Raising a lower bound a few pairs of Majorana operators at a time: one C–N σ bond and one lone pair of trimethylamine with the three bonds at N in one plane

Trimethylamine (C₃H₉N, SMILES CN(C)C, with its heavy atoms numbered from the left), with the three bonds at N in one plane. Bond lengths in Å: N–C3 1.45. We keep 4 electrons in 3 localized RHF/6-31G orbitals, and freeze the other 30. Filled in the mean field: 1 = σ(N–C3), 2 = p(N). Empty: 3 = σ*(N–C3).

Let a_p and b_p remove an up and a down electron from orbital p, and E_pq = a_p†a_q + b_p†b_q. Then H = Σ h_pq E_pq + ½ Σ (pq|rs) (E_pq E_rs − δ_qr E_ps) is defined by these rounded integrals, with h_pq = h_qp and (pq|rs) = (qp|rs) = (rs|pq). Any others are set to zero. That can drop small repulsion integrals, apart from their mean field, which we add to h. With that and the rounding, this H is only a model of the active space. Energies are in millihartree.
h11 = −2603, h22 = −2072, h33 = −1533, h12 = 13, h13 = −316, h23 = 2
(11|11) = 741, (11|22) = 546, (11|33) = 671, (22|22) = 642, (22|33) = 512, (33|33) = 665
(12|12) = 52, (13|13) = 168, (23|23) = 26
(11|13) = 64, (22|12) = −5, (22|13) = 142, (22|23) = −2, (33|13) = 30
(12|23) = 31

Number the spin orbitals so that c_p = a_p and c_(p+3) = b_p. Take the Majorana operators x_j = c_j† + c_j and w_j = c_j† − c_j, the second without its usual factor of i, to keep everything real. They all anticommute, and x_j† = x_j, w_j† = −w_j, x_j² = 1 and w_j² = −1. The occupation of spin orbital j is (1 − x_j w_j)/2. Then H is the average of this sum and its image under the exchange of up and down, j ↔ j + 3:
−4090 + 1125.5 x1w1 − 10.5 x1w2 + 142.5 x1w3 + 10.5 w1x2 − 142.5 w1x3 + 732 x2w2 − x2w3 + w2x3 + 114.5 x3w3 + 247 x1w1x2w2 + 251.5 x1w1x3w3 + 185.25 x1w1x4w4 + 32 x1w3x4w4 − 32 w1x3x4w4 + 273 x1w1x5w5 + 335.5 x1w1x6w6 + 55.5 x1x2w2w3 + 13 x1w2x4w5 − 26 x1w2w4x5 − 2.5 x1w2x5w5 + 15.5 x1w2x5w6 − 15.5 x1w2w5x6 + 42 x1w3x4w6 − 84 x1w3w4x6 + 71 x1w3x5w5 + 15 x1w3x6w6 − 55.5 w1x2w2x3 + 13 w1x2w4x5 + 2.5 w1x2x5w5 − 15.5 w1x2x5w6 + 15.5 w1x2w5x6 + 42 w1x3w4x6 − 71 w1x3x5w5 − 15 w1x3x6w6 + 243 x2w2x3w3 + 160.5 x2w2x5w5 − x2w3x5w5 + w2x3x5w5 + 256 x2w2x6w6 + 6.5 x2w3x5w6 − 13 x2w3w5x6 + 6.5 w2x3w5x6 + 166.25 x3w3x6w6

E₀ is the lowest energy of this finite-basis H for N↑ = 2 up and N↓ = 2 down electrons. ⟨H⟩ is linear in the moments, the expectation values of products of Majorana operators. As H is real, we can take the state to be real. Then products that are minus their own adjoint have moment zero, and so do those that change N↑ by an odd number. We also average the state over the exchange, so that images have the same moment. Minimizing ⟨H⟩ over all values of the moments that meet a chosen set of necessary conditions is a semidefinite program, and gives a lower bound (the moment or sum-of-squares hierarchy, or bootstrap).

The conditions that we impose are:
- Box bounds: every moment is within ±1.
- The square O†O has ⟨O†O⟩ ≥ 0 for every real combination O of the operators in a chosen basis, so that their moment matrix ⟨A†B⟩ is positive semidefinite. The basis can hold 1 and any product of two Majorana operators. The matrix has two blocks: mixed, for those that change N↑ by one, and same-spin, for the others. A moment enters the program when it first appears in H or in a condition, so a larger basis can bring new unknowns. So we test a candidate on the known part of its matrix, leaving out the operators whose products with it are new moments.
- Sum rules: ⟨(2N↑ − 4)P⟩ = ⟨(2N↓ − 4)P⟩ = 0 for every operator P that the basis can hold, where 2N↑ = 3 − x1w1 − x2w2 − x3w3 and 2N↓ = 3 − x4w4 − x5w5 − x6w6.

This H is small enough to diagonalize, so we do that first. To make a trial state, we take the main kets of the exact lowest state, and optimize and round their amplitudes. This trial state, which we don't normalize, gives an upper bound. Its kets give the occupations of the spin orbitals, whose creators stand in that order.
ψ = 500|110110⟩ − 42|011011⟩ − 8|101101⟩ + 2|011110⟩ + 2|110011⟩
Its energy is U ≈ −5901.520, and its correlation energy, counted from its first ket, is 14.5. By the gap we mean U minus the lower bound, and by a gain or loss a rise or fall of the lower bound. We also use E₀ to judge our progress and decide when to stop.

We start with these operators in the basis:
Block same-spin: 1, x1w1, x2w2, x3w3, x4w4, x5w5, x6w6
The bound is then −6447.

At each step we look for single operators or small groups that would rule out the current minimizer, and shortlist them, mainly by cheap estimates that use ψ. We try each candidate by solving again, and keep the one that raises the bound most per operator. Those that we show or work through are picked afterwards: the winner, and a sample that favours large gains and violations. Choices are made before rounding, and ties or very near ties are broken arbitrarily. Gains, losses and computed bounds follow from the rounded gaps, so a very small gain or loss shows as zero. Moments, matrix entries, weights and other diagnostics are each rounded from unrounded values, so they can disagree in the last digits, or show as zero when small. Numbers are computed in floating point unless they are called proved. Proved bounds are rounded outwards, and the windows between them come from the printed numbers, as do percentages. By the minimizer we mean the optimal moments, taken near their analytic centre if they aren't unique.

The dual solution is a certificate: it writes ⟨H⟩ as the bound plus nonnegative terms, such as weighted squares. A term's slack is its value in ψ, so the slacks add up to the gap and show where the bound, or ψ, falls short. In a tight certificate, an operator's square can therefore have a large weight only if the operator nearly annihilates ψ. A certificate's split into squares isn't unique, so squares that we quote in different places can come from different splits.

Step 1. The gap is 545. We try 31 candidates, and show 10.
Terms with most slack, taking at most one from each block: 84(1 − ⟨x1w3w4x6⟩) has 70; 42(1 + ⟨x1w3x4w6⟩) has 35; 42(1 + ⟨w1x3w4x6⟩) has 35.
(a) The minimizer has ⟨x1w3⟩ = −1 (0.01 in ψ; coefficient 142.5 in ⟨H⟩, counting every term with this moment), ⟨x1w3x5w5⟩ = −1 (−0.01 in ψ; coefficient 71 in ⟨H⟩) and ⟨x2w2⟩ = −1. For O = x1w3 + x5w5 + 1,
⟨O†O⟩ = 3 + 2⟨x1w3x5w5⟩ + 2⟨x1w3⟩ + 2⟨x2w2⟩ = 3.00 − 2.00 − 2.00 − 2.00 = −3.00, against 1.0 in ψ.
Adding x1w3 would constrain ⟨x1w3x6w6⟩, ⟨x1w3x5w5⟩, ⟨x1w3⟩, ⟨x1x2w2w3⟩ and ⟨x1w3x4w4⟩, whose box-bound terms have slack 32 + 23 + 20 + 20 + 16 = 111. It gains 161.
(b) The minimizer has ⟨w1x3⟩ = 1 (−0.01 in ψ; coefficient −142.5 in ⟨H⟩) and ⟨x1w3w4x6⟩ = 1 (0.17 in ψ; coefficient −84 in ⟨H⟩). For O = x1w4 + x1x6 + w3w4,
⟨O†O⟩ = 3 − 2⟨w1x3⟩ + 2⟨x1w3⟩ − 2⟨x1w3w4x6⟩ = 3.00 − 2.00 − 2.00 − 2.00 = −3.00, against 2.7 in ψ.
Adding x1w4, x1x6 and w3w4 would constrain ⟨x1w3w4x6⟩, ⟨x1w3⟩ and ⟨w1x3⟩, whose box-bound terms have slack 70 + 20 + 20 = 110. They gain 92.
Gains from other candidates: x1x2 → 20; w1w2 → 20; w1x3 → 161; w2x3 → 3; w2w3 → 2; x4w6 → 161; w4x6 → 161; w5x6 → 3.
We keep x1w3. The new certificate has x1w3 in the square of x6w6 − 0.84 x1w1 − 0.16 x1w3 − 1.27 + …, with weight 172, and its cross terms with x1w3 supply 71 of the coefficient 142.5 of ⟨x1w3⟩ in ⟨H⟩.

Step 2. The gap is 384. We try 29 candidates, and show 8.
(a) The minimizer has ⟨x2w3⟩ = 1 (0.00 in ψ; coefficient −1 in ⟨H⟩), ⟨x1w2⟩ = 1 (0.00 in ψ; coefficient −10.5 in ⟨H⟩), ⟨x1x2w2w3⟩ = 0.06, ⟨x1w3x6w6⟩ = 0.06 and ⟨x2w2x6w6⟩ = −0.99. For O = x2w2 + w2w3 − 0.7 x1w3 + 0.6 x6w6,
⟨O†O⟩ = 2.85 − 2⟨x2w3⟩ − 1.4⟨x1x2w2w3⟩ + 1.2⟨x2w2x6w6⟩ − 1.4⟨x1w2⟩ − 0.84⟨x1w3x6w6⟩ = 2.85 − 2.00 − 0.08 − 1.19 − 1.40 − 0.05 = −1.87, against 1.7 in ψ.
Adding w2w3 would constrain ⟨x1w2⟩, whose box-bound term has slack 4. It gains 7.
(b) The minimizer has ⟨x1w1w2x3⟩ = 1 (0.00 in ψ; coefficient 0 in ⟨H⟩), ⟨w2x3x5w5⟩ = −1 (0.00 in ψ; coefficient 1 in ⟨H⟩) and ⟨x1w1x5w5⟩ = 1.00. For O = x1w1 − w2x3 − x5w5,
⟨O†O⟩ = 3 − 2⟨x1w1w2x3⟩ − 2⟨x1w1x5w5⟩ + 2⟨w2x3x5w5⟩ = 3.00 − 2.00 − 2.00 − 2.00 = −3.00, against 1.0 in ψ.
Adding w2x3 would constrain ⟨x1w2x3w3⟩, ⟨w2x3x5w5⟩, ⟨x1w1w5x6⟩ and ⟨w2x3x6w6⟩, whose box-bound terms have slack 4 + 1 + 0 + 0 = 5. It gains 5.
Gains from other candidates: x1w2 → 23; w1x2 → 25; w1x3 → 49; w2x3, x4w5 and w4x5 → 58; w4x6 → 60; w1x4, x2x5 and x2w5 → 23.
We keep w4x6.

Step 3. The gap is 324. We try 28 candidates, and show 11.
Terms with most slack: the square of x1w3 − w4x6 − 0.67 x3w3 − 0.67 x6w6 + … with weight 42 has 71; 42(1 + ⟨x1w3x4w6⟩) has 35.
(a) The minimizer has ⟨x1w3w4x6⟩ = 1.00 (0.17 in ψ; coefficient −84 in ⟨H⟩) and ⟨x1w1⟩ = −1.00. For O = x1w3 + 0.7 w1w3 − 0.7 w4x6,
⟨O†O⟩ = 1.98 + 1.4⟨x1w1⟩ − 1.4⟨x1w3w4x6⟩ = 1.98 − 1.40 − 1.40 = −0.82, against 0.37 in ψ.
Adding w1w3 gains 81.
(b) The minimizer has ⟨w2x3⟩ = −1 (0.00 in ψ; coefficient 1 in ⟨H⟩), ⟨w2x3x5w5⟩ = −1 (0.00 in ψ; coefficient 1 in ⟨H⟩) and ⟨x2w2⟩ = −1. For O = w2x3 + x5w5 + 1,
⟨O†O⟩ = 3 + 2⟨w2x3x5w5⟩ + 2⟨w2x3⟩ + 2⟨x2w2⟩ = 3.00 − 2.00 − 2.00 − 2.00 = −3.00, against 1.0 in ψ.
Adding w2x3 would bring in the new moment ⟨w1x3w5x6⟩, and constrain ⟨x1w2x3w3⟩, ⟨w2x3x5w5⟩, ⟨x1w1w5x6⟩ and ⟨w2x3x6w6⟩, whose box-bound terms have slack 4 + 1 + 0 + 0 = 5. It gains 4.
Gains from other candidates: x1x3 → 74; w1x2 → 24; w2x3, x4w5 and w4x5 → 59; w2w3 → 20; x4x5 → 21; x4x6 → 81; w4w6 → 74; x5w6 → 4; w1x4, x2w5 and w2w5 → 25.
We keep w1w3. To see why w1w3 and x1w3 go together, note that w1w3|110110⟩ = −x1w3|110110⟩. So this ket of ψ is annihilated by w1w3 + x1w3. Its square averages to 0.028 in ψ, against 1.0 for w1w3 alone. The new certificate has w1w3 in the square of x1w3 + w1w3 − 0.67 x3w3 − 0.47 x1w1 + …, with weight 450.

Step 4. The gap is 243.4. We try 26 candidates, and show 12.
(a) The minimizer has ⟨w1x3w4x6⟩ = −1 (−0.17 in ψ; coefficient 42 in ⟨H⟩) and ⟨x3w3⟩ = 1.00. For O = w1x3 − 0.7 w1w3 + 0.7 w4x6,
⟨O†O⟩ = 1.98 − 1.4⟨x3w3⟩ + 1.4⟨w1x3w4x6⟩ = 1.98 − 1.40 − 1.40 = −0.82, against 0.37 in ψ.
Adding w1x3 would constrain ⟨w1x3w4x6⟩, whose box-bound term has slack 35. It gains 37.4.
(b) The minimizer has ⟨w1x2⟩ = −1 (0.00 in ψ; coefficient 10.5 in ⟨H⟩), ⟨w1x2x5w5⟩ = −1 (0.00 in ψ; coefficient 2.5 in ⟨H⟩) and ⟨x2w2⟩ = −1. For O = w1x2 + x5w5 + 1,
⟨O†O⟩ = 3 + 2⟨w1x2x5w5⟩ + 2⟨w1x2⟩ + 2⟨x2w2⟩ = 3.00 − 2.00 − 2.00 − 2.00 = −3.00, against 1.0 in ψ.
Adding w1x2 would bring in the new moment ⟨w1x3w4x5⟩, and constrain ⟨w1x2⟩, ⟨w1x2x3w3⟩, ⟨w1x2x4w4⟩, ⟨w1x2x6w6⟩ and 3 more, whose box-bound terms have slack 4 + 4 + 2 + 2 + 2 = 14. It gains 23.5.
Gains from other candidates: x1x2 → 21.0; x1w2 → 22.8; x1w2 and w1x2 → 27.8; w1w2 → 20.4; w1x3 and x4w6 → 72.8; w2x3 → 21.8; w2x3, x4w5 and w4x5 → 58.4; x4w6 → 37.4; w4w5 → 21.0; w1x4, w1w5 and x2x4 → 18.9.
We keep w1x3. Note that w1x3|110110⟩ = w1w3|110110⟩. So this ket of ψ is annihilated by w1x3 − w1w3. Its square averages to 0.029 in ψ, against 1.0 for w1x3 alone. The new certificate has w1x3 in the square of w1w3 − 0.52 w1x3 + 0.49 x1w3 − 0.14 w4x6 + …, with weight 296, and its cross terms with w1x3 supply all of the coefficient 42 of ⟨w1x3w4x6⟩ in ⟨H⟩.

Step 5. The gap is 206.0. We try 23 candidates, and show 9.
Terms with most slack: 42(1 + ⟨x1w3x4w6⟩) has 35; 26(1 − ⟨x1w2w4x5⟩) has 26.
(a) The minimizer has ⟨x1w3x4w6⟩ = −1 (−0.17 in ψ; coefficient 42 in ⟨H⟩) and ⟨x1w1⟩ = −0.99. For O = x1w3 + 0.7 w1w3 + 0.7 x4w6,
⟨O†O⟩ = 1.98 + 1.4⟨x1w1⟩ + 1.4⟨x1w3x4w6⟩ = 1.98 − 1.39 − 1.40 = −0.81, against 0.37 in ψ.
Adding x4w6 would constrain ⟨x1w3x4w6⟩, whose box-bound term has slack 35. It gains 35.4.
(b) The minimizer has ⟨x2w3⟩ = 1 (0.00 in ψ; coefficient −1 in ⟨H⟩), ⟨x2w3x5w5⟩ = 1 (0.00 in ψ; coefficient −1 in ⟨H⟩) and ⟨x2w2⟩ = −1. For O = x2w3 − x5w5 − 1,
⟨O†O⟩ = 3 − 2⟨x2w3x5w5⟩ − 2⟨x2w3⟩ + 2⟨x2w2⟩ = 3.00 − 2.00 − 2.00 − 2.00 = −3.00, against 1.0 in ψ.
Adding x2w3 would bring in the new moment ⟨w1x3x5w6⟩, and constrain ⟨w1x2⟩, ⟨w1x2x3w3⟩, ⟨x2w3x5w5⟩, ⟨x1w1x5w6⟩ and 3 more, whose box-bound terms have slack 4 + 4 + 1 + 0 + 1 = 10. It gains 23.4.
Gains from other candidates: x1w2 → 25.1; w1x2 → 25.1; w2w3 → 22.7; x4w5 → 23.5; x5w6 → 3.0; w5w6 → 2.0; w1x4, w1w5 and x2x4 → 18.9.
We keep x4w6. Note that x4w6|110110⟩ = −w4x6|110110⟩. So this ket of ψ is annihilated by x4w6 + w4x6. Its square averages to 0.001 in ψ, against 1.0 for x4w6 alone. The new certificate has x4w6 in the square of x4w6 + 0.96 w4x6 + 0.59 x1w3 + 0.38 w1x3 + …, with weight 36, and its cross terms with x4w6 supply all of the coefficient 42 of ⟨x1w3x4w6⟩ in ⟨H⟩.

Step 6. The gap is 170.6. We try 23 candidates, and show 9.
(a) The minimizer has ⟨x1w2⟩ = 1 (0.00 in ψ; coefficient −10.5 in ⟨H⟩), ⟨x1w2x5w5⟩ = 1 (0.00 in ψ; coefficient −2.5 in ⟨H⟩) and ⟨x2w2⟩ = −1. For O = x1w2 − x5w5 − 1,
⟨O†O⟩ = 3 − 2⟨x1w2x5w5⟩ − 2⟨x1w2⟩ + 2⟨x2w2⟩ = 3.00 − 2.00 − 2.00 − 2.00 = −3.00, against 1.0 in ψ.
Adding x1w2 would bring in the new moments ⟨x1w3x4w5⟩ and ⟨w1x3x4w5⟩, and constrain ⟨x1w2⟩, ⟨x1w2x3w3⟩, ⟨x1w2x4w4⟩, ⟨x1w2x6w6⟩ and 2 more, whose box-bound terms have slack 4 + 4 + 2 + 2 + 1 = 13. It gains 25.1.
(b) The minimizer has ⟨w2x3⟩ = −1 (0.00 in ψ; coefficient 1 in ⟨H⟩) and ⟨x1w1x3w3⟩ = −1. For O = w2w3 − x3w3 − 0.6 x1w1 − 0.6 x1w3,
⟨O†O⟩ = 2.72 + 2⟨w2x3⟩ − 1.2⟨x1w2⟩ + 1.2⟨x1w1x3w3⟩ = 2.72 − 2.00 − 1.20 − 1.20 = −1.68, against 1.5 in ψ.
Adding w2w3 would constrain ⟨x1w2⟩, ⟨x2w3⟩ and ⟨w2x3⟩, whose box-bound terms have slack 4 + 0 + 0 = 4. It gains 22.9.
Gains from other candidates: x1w2 and w1x2 → 28.0; w1x2 → 25.1; x2x3 → 22.9; x2w3 → 23.4; x4w5 → 25.1; w5x6 → 23.4; x1x5, w2w4 and w2x5 → 18.9.
We keep x1w2. The new certificate has x1w2 in the square of x3w3 + 0.95 x1w1 + 0.14 x4w4 + 0.04 x1w2 + …, with weight 219.

In tables, O combines the new operators, and perhaps some already in the basis, so that its square has a negative average at the minimizer.

Step 7. The gap is 145.5. We try 24 candidates, and show 9.
Terms with most slack: 26(1 − ⟨x1w2w4x5⟩) has 26; 16(1 + ⟨x1w2x5w6⟩) has 15.
The off-diagonal moments that lower the minimizer's energy most, relative to ψ, are ⟨x1w2w4x5⟩ = 1 (0.00 in ψ; coefficient −26 in ⟨H⟩), ⟨x1w2x5w6⟩ = −1 (0.00 in ψ; coefficient 15.5 in ⟨H⟩), ⟨x1w2w5x6⟩ = 1 (0.00 in ψ; coefficient −15.5 in ⟨H⟩) and ⟨w1x2x5w6⟩ = 1 (0.00 in ψ; coefficient −15.5 in ⟨H⟩).
add | O | ⟨O†O⟩ | in ψ | gain
w1x2 | x5w5 + 0.9 w1x2 − 0.8 x4w4 | −1.7 | 0.87 | 2.9
w1x2, x4w5, w4x5 | x1w2 − w1x2 + x4w5 − w4x5 | −7.9 | 0.08 | 54.5
w1x2, x4w5, w5x6 | x1w2 − w1x2 + 0.8 x4w5 − 0.8 w5x6 | −5.1 | 1.3 | 57.6
w1x2, w4x5 | x1w2 − w1x2 − w4x5 | −3.0 | 1.0 | 28.5
w1w2 | x1w2 + w1w2 − x2w2 + x4w4 | −0.15 | 0.057 | 0.4
w2x3, x4w5, w4x5 | x4w5 − w4x5 + 0.8 x1w2 − 0.8 w2x3 | −5.1 | 1.3 | 57.6
w4x5 | x2w2 + 0.9 w4x5 − 0.8 x1w1 | −1.7 | 0.87 | 2.8
x5w6 | x2w2 − 0.8 x1w1 − 0.8 x5w6 | −1.5 | 0.70 | 1.1
x1x5, x1w5, w2w4 | x1x5 + 0.7 x1w5 + 0.7 w2w4 | −0.82 | 0.58 | 24.1
We keep w1x2, x4w5 and w5x6. Note that w1x2|110110⟩ = x1w2|110110⟩. So this ket of ψ is annihilated by w1x2 − x1w2. Its square averages to 0.029 in ψ, against 1.0 for w1x2 alone. The new certificate has w1x2 in the square of w1x2 − 0.81 x1w2 − 0.22 x4w5 + 0.13 w5x6 + …, with weight 59, and its cross terms with w1x2 supply all of the coefficient 15.5 of ⟨w1x2w5x6⟩ in ⟨H⟩.

Step 8. The gap is 87.9. We try 22 candidates, and show 8.
Off the diagonal, the energy is lowered most by ⟨x1w2w4x5⟩ = 0.99 (0.00 in ψ; coefficient −26 in ⟨H⟩), ⟨x1w2x5w6⟩ = −1 (0.00 in ψ; coefficient 15.5 in ⟨H⟩), ⟨w1x2x5w6⟩ = 1 (0.00 in ψ; coefficient −15.5 in ⟨H⟩) and ⟨w1x2w4x5⟩ = −1 (0.00 in ψ; coefficient 13 in ⟨H⟩).
add | O | ⟨O†O⟩ | in ψ | gain
w1w2 | w1x2 + 0.7 w1w2 − 0.7 x4w5 | −0.81 | 0.58 | 12.2
x2x3, w2x3 | w2x3 + 0.7 x2x3 + 0.7 w5x6 | −0.82 | 0.54 | 7.4
x2w3, w4x5 | x4w5 − w4x5 − 0.8 w1x2 + 0.8 x2w3 | −5.1 | 1.3 | 60.0
x4x5 | x4w5 − 0.7 w1x2 + 0.7 x4x5 | −0.81 | 0.58 | 13.1
w4x5 | x1w2 − w1x2 − w4x5 | −2.9 | 1.0 | 26.3
x5w6 | x1w2 − w1x2 + x5w6 | −3.0 | 1.0 | 28.9
w5w6 | w5x6 − 0.9 x1w2 − 0.9 w5w6 + 0.7 x4w5 | −0.43 | 1.3 | 2.4
x1x5, x1w5, w2w6 | x1x5 + 0.7 x1w5 + 0.7 w2w6 | −0.82 | 0.58 | 15.0
We keep x2w3 and w4x5.

Step 9. The gap is 27.89. We try 22 candidates, and show 10.
Off the diagonal, the energy is lowered most by ⟨w1x2w4x5⟩ = −0.91 (0.00 in ψ; coefficient 13 in ⟨H⟩), ⟨x1w2x4w5⟩ = −0.91 (0.00 in ψ; coefficient 13 in ⟨H⟩), ⟨x2w3w5x6⟩ = 0.91 (0.03 in ψ; coefficient −13 in ⟨H⟩) and ⟨x2w3x5w6⟩ = −1 (−0.03 in ψ; coefficient 6.5 in ⟨H⟩).
add | O | ⟨O†O⟩ | in ψ | gain
x1x2 | x1w2 + 0.7 x1x2 + 0.7 w4x5 | −0.72 | 0.58 | 0.02
w1w2 | w1x2 + 0.7 w1w2 + 0.7 x4w5 | −0.72 | 0.58 | 0.00
x2x3 | x2w3 − 0.7 x2x3 − 0.7 w5x6 | −0.67 | 0.56 | 10.20
x2x3, w2x3, x5w6 | w2x3 + 0.7 x2x3 − 0.7 x5w6 | −0.70 | 0.54 | 25.61
w2x3 | w2x3 + w5x6 − 0.5 x1w2 − 0.5 x4w5 | −0.088 | 2.4 | 0.32
w2x3, w2w3, x5w6 | w2w3 + x5w6 + 0.9 x2w3 − 0.7 w2x3 | −1.7 | 1.3 | 25.61
w2w3 | x2w3 + 0.7 w2w3 − 0.7 w5x6 | −0.70 | 0.54 | 11.33
x5x6 | w5x6 − 0.7 x2w3 + 0.7 x5x6 | −0.70 | 0.54 | 11.33
w5w6 | w5x6 − 0.7 x2w3 − 0.7 w5w6 | −0.67 | 0.56 | 10.20
x2w6, w3x5, w3w5 | w3x5 + 0.7 x2w6 + 0.7 w3w5 | −0.82 | 0.54 | 6.42
We keep w2w3. Note that w2w3|110110⟩ = −x2w3|110110⟩. So this ket of ψ is annihilated by w2w3 + x2w3. Its square averages to 0.001 in ψ, against 1.0 for w2w3 alone. The new certificate has w2w3 in the square of w2w3 + x2w3 + 0.26 x1w2 − 0.26 w1x2 + …, with weight 133.

Step 10. The gap is 16.56. We try 22 candidates.
Off the diagonal, the energy is lowered most by ⟨x2w3x5w6⟩ = −1 (−0.03 in ψ; coefficient 6.5 in ⟨H⟩), ⟨w2x3w5x6⟩ = −1 (−0.03 in ψ; coefficient 6.5 in ⟨H⟩) and ⟨x1w3w4x6⟩ = 0.195 (0.167 in ψ; coefficient −84 in ⟨H⟩).
As a check, we then solve for each operator not yet in block same-spin, with these gains: x1x2 → 0.01; x1x3 → 0.00; w1w2 → 0.01; x2x3 → 0.00; w2x3 → 7.80; x4x5 → 0.00; x4x6 → 0.00; w4w5 → 0.00; w4w6 → 0.00; x5x6 → 2.26; x5w6 → 8.18; w5w6 → 2.02.
The best of these is also the best of our candidates. We keep x5w6.

Step 11. The gap is 8.38. We try 22 candidates, and show 8.
Terms with most slack: 6.5(1 + ⟨w2x3w5x6⟩) has 6.3.
(a) The minimizer has ⟨w2x3w5x6⟩ = −1 (−0.03 in ψ; coefficient 6.5 in ⟨H⟩) and ⟨x3w3⟩ = 0.98. For O = w2x3 − 0.7 w2w3 + 0.7 w5x6,
⟨O†O⟩ = 1.98 − 1.4⟨x3w3⟩ + 1.4⟨w2x3w5x6⟩ = 1.98 − 1.37 − 1.40 = −0.79, against 0.56 in ψ.
Adding w2x3 would constrain ⟨w2x3w5x6⟩, whose box-bound term has slack 6.3. It gains 6.10.
(b) The minimizer has ⟨x2w2⟩ = −1.00. For O = w2w5 + 0.7 x2w5 + 0.7 x3x6,
⟨O†O⟩ = 1.98 + 1.4⟨x2w2⟩ + 1.4⟨w2x3w5x6⟩ = 1.98 − 1.40 − 1.40 = −0.82, against 0.54 in ψ.
Adding x2w5, w2w5 and x3x6 would constrain ⟨w2x3w5x6⟩, whose box-bound term has slack 6.3. They gain 6.03.
Gains from other candidates: x2x6, w2x6 and x3w5 → 6.03; w2x5, w2w5 and x3x6 → 6.03; w2w5, x3x6 and x3w6 → 5.20; w2w5, x3x6 and w3x6 → 5.20; w2x6, w2w6 and x3w5 → 5.20; w2x6, x3w5 and w3w5 → 5.20.
We keep w2x3. The new certificate has w2x3 in the square of w2w3 + 0.73 x2w3 + 0.33 x1w2 − 0.28 w5x6 − 0.28 w2x3 + …, with weight 43, and its cross terms with w2x3 supply all of the coefficient 6.5 of ⟨w2x3w5x6⟩ in ⟨H⟩.

If a square averages to −v at the minimizer, forcing it up to zero should raise the bound by about kv²/2, where k is its stiffness. A new operator often gains more than that, since it allows other squares too. One extra solve gives the stiffness of every square: 1/k = gᵀ(∇²Φ)⁻¹g, where g is the gradient of that average with respect to the independent moments, and Φ = −μ Σ log det is the interior-point solver's barrier, summed over the blocks and scalar inequalities, at the central path's point with μ = gap/200. These estimates can be a poor guide, so we leave them out at steps where box bounds account for much of the gap, and out of a step's table, or its set of worked examples, if that has an estimate far above the gap.

Step 12. The gap is 2.281. We try 12 candidates, and show 7.
Terms with most slack: the square of w1w3 + 0.74 x1w3 − 0.28 w4x6 + 0.89 + … with weight 38 has 0.9.
Off the diagonal, the energy is lowered most by ⟨x1w3w4x6⟩ = 0.184 (0.167 in ψ; coefficient −84 in ⟨H⟩), ⟨w1x3w4x6⟩ = −0.190 (−0.167 in ψ; coefficient 42 in ⟨H⟩) and ⟨x1w3x4w6⟩ = −0.185 (−0.167 in ψ; coefficient 42 in ⟨H⟩).
add | lowest eigenvector of the enlarged matrix | eigenvalue −v | eigenvector's square in ψ | k | kv²/2 | gain
x1x3 | 0.7 w1x3 + 0.5 x1x3 + 0.4 w4x6 + 0.3 x4w6 + … | −0.0023 | 0.00036 | 58000 | 0.15 | 0.167
w1w2 | 0.6 w1x2 + 0.4 w1w2 − 0.3 x4w5 + 0.3 w4x5 + … | −0.0041 | 0.010 | 250 | 0.002 | 0.004
x2x3 | 0.7 w2x3 + 0.5 x2x3 + 0.4 w5x6 + 0.3 x5w6 + … | −0.012 | 0.0061 | 1300 | 0.094 | 0.196
x4x6 | 0.7 w4x6 + 0.5 x4x6 + 0.4 w1x3 + 0.3 x1w3 + … | −0.0022 | 0.00031 | 60000 | 0.15 | 0.167
w4w5 | 0.6 w4x5 + 0.4 w4w5 − 0.3 x1w2 + 0.3 w1x2 + … | −0.0040 | 0.010 | 250 | 0.002 | 0.003
x5x6 | 0.7 w5x6 + 0.5 x5x6 + 0.4 w2x3 + 0.3 x2w3 + … | −0.012 | 0.0057 | 1300 | 0.094 | 0.196
w2x6, x3x5, x3w5 | 0.7 x3w5 + 0.7 x3x5 + 0.08 w2x6 | −0.0030 | 0.0031 | 29000 | 0.13 | 0.058
We keep x2x3.

Step 13. The gap is 2.085. We try 6 candidates.
add | eigenvector | −v | in ψ | k | kv²/2 | gain
x1x2 | 0.7 x1w2 + 0.4 x1x2 − 0.4 w4x5 + 0.4 x4w5 + … | −0.0033 | 0.011 | 220 | 0.001 | 0.003
x1x3 | 0.7 w1x3 + 0.5 x1x3 + 0.4 w4x6 + 0.3 x4w6 + … | −0.0023 | 0.00030 | 60000 | 0.16 | 0.172
w1w2 | 0.7 w1x2 + 0.4 w1w2 − 0.4 x4w5 + 0.4 w4x5 + … | −0.0033 | 0.011 | 220 | 0.001 | 0.003
x4x5 | 0.7 x4w5 + 0.4 x4x5 − 0.4 w1x2 + 0.4 x1w2 + … | −0.0033 | 0.011 | 220 | 0.001 | 0.002
x4x6 | 0.7 w4x6 + 0.5 x4x6 + 0.4 w1x3 + 0.3 x1w3 + … | −0.0023 | 0.00026 | 61000 | 0.16 | 0.172
w4w5 | 0.7 w4x5 + 0.4 w4w5 − 0.4 x1w2 + 0.4 w1x2 + … | −0.0033 | 0.011 | 220 | 0.001 | 0.002
We keep x1x3. The new certificate has x1x3 in the square of w1x3 + 0.99 x1x3 + 0.24 w1w3 + 0.24 x1w3 + …, with weight 297.

Step 14. The gap is 1.913. We try 4 candidates.
Gains from some candidates: x1x2 → 0.003; w1w2 → 0.003; x4x5 → 0.003; w4w5 → 0.003.
A larger group can help where its members can't. So when progress is slow, we may also add many of a block's operators at once, and repeatedly drop those that the certificate needs least. Of the groups along the way that are small enough for one step (never over 14) and keep over 15% of the gain that the pruning starts with, we take the one that gains most per operator. Blocks that lack fewer than four operators are left out. A dash means that the operators added gain too little to be worth pruning, or that pruning left no such group.
block | missing operators | gain from all | group left by pruning | its gain | per operator
same-spin | 8 | 0.162 | w1w2, x4x5 | 0.149 | 0.075
mixed | 36 | 1.912 | x1x4, x1w4, w1w4, x2x5, w2x5, w2w5, x3w6, w3x6, w3w6 | 1.869 | 0.208
We keep x1x4, x1w4, w1w4, x2x5, w2x5, w2w5, x3w6, w3x6 and w3w6.

With 25 operators added, the bound is −5901.564 and the gap is 0.044. We stop here, because little is left to gain in this way.

Gains from completing one block: same-spin → 0.040; mixed → 0.043.
Putting every allowed operator into the basis would leave a gap of 0.001.

To see which of the first 13 choices still matter, we take each out of the final basis in turn:
operators | gain when added | loss if removed now
x1w3 | 161 | 0.072
w4x6 | 60 | 35.9
w1w3 | 81 | 0.053
w1x3 | 37.4 | 36.0
x4w6 | 35.4 | 0.005
x1w2 | 25.1 | 0.004
w1x2, x4w5, w5x6 | 57.6 | 38.3
x2w3, w4x5 | 60.0 | 5.28
w2w3 | 11.33 | 0.339
x5w6 | 8.18 | 0.001
w2x3 | 6.10 | 6.77
x2x3 | 0.196 | 0.441
x1x3 | 0.172 | 0.080

A cheaper search takes the candidate with the highest score per operator at each step, without trying the others. Let −v be the lowest eigenvalue that the candidate's block would have at the minimizer, and s the average in ψ of that eigenvector's square. From the same start, each score picks up to 13 operators, and stops sooner if it finds no candidate that fits. These are its picks, and the gap after each:
By the violation v: x1w2 → 522; x2w3 → 519; x1w3 → 358; w5x6 → 348; w1x2 → 322; x5w6 → 291.1; x4w5 and w4x5 → 238.9; w4x6 → 181.3; x1x2 → 181.3; x5x6 → 161.0; w2x3 → 154.9; w1w3 → 76.3.
By the relative violation v/(v + s): x1w2 → 522; w1x2 → 519; x5w6 → 486; w5x6 → 455; x4w6 → 296.7; w4w6 → 291.3; w4x6 → 232.8; w5w6 → 231.5; x4w5 → 205.5; w4x5 → 179.5; x1w3 → 63.7; w1w3 → 62.4; w1x3 → 27.28.
By their product v²/(v + s): x1w2 and w1x2 → 519; x5w6 → 486; x1w3 → 326; w5x6 → 296.7; x4w5 and w4x5 → 244.5; w1x3 → 198.2; x4x6 and w4x6 → 66.7; x4w6 → 32.7; x2x3 and w2x3 → 8.39.
The search above left 8.38 after 13 operators.

The sum-of-squares certificate for the conditions that we chose, rounded to rational numbers and verified in exact arithmetic, proves E₀ ≥ −5901.565. These are some of its main squares:
weight | operator | slack
441 | x1w3 + 0.99 w1w3 − 0.14 x6w6 − 0.09 x4w4 + … | 0.003
172 | x2w3 + w2w3 + 0.09 x4w5 − 0.09 w4x5 + … | 0.037
148 | w2x5 + 0.5 x2x5 + 0.5 w2w5 + 0.09 x1w4 + … | 0.0001
35 | x1w4 + 0.52 x1x4 + 0.47 w1w4 + 0.15 w3x6 + … | 0.002
22 | w3w6 − 0.49 x3w6 − 0.49 w3x6 + 0.19 x1x4 + … | 0.002
5.4 | x1x4 − w1w4 − 0.68 x2x5 + 0.68 w2w5 | 0.001

With the trial state, we have proved −5901.565 ≤ E₀ ≤ −5901.520, a window of 0.045, or 0.31% of ψ's correlation energy. Our earlier diagonalization gave E₀ ≈ −5901.522, so the lower bound is off by 0.043 and the upper by 0.002.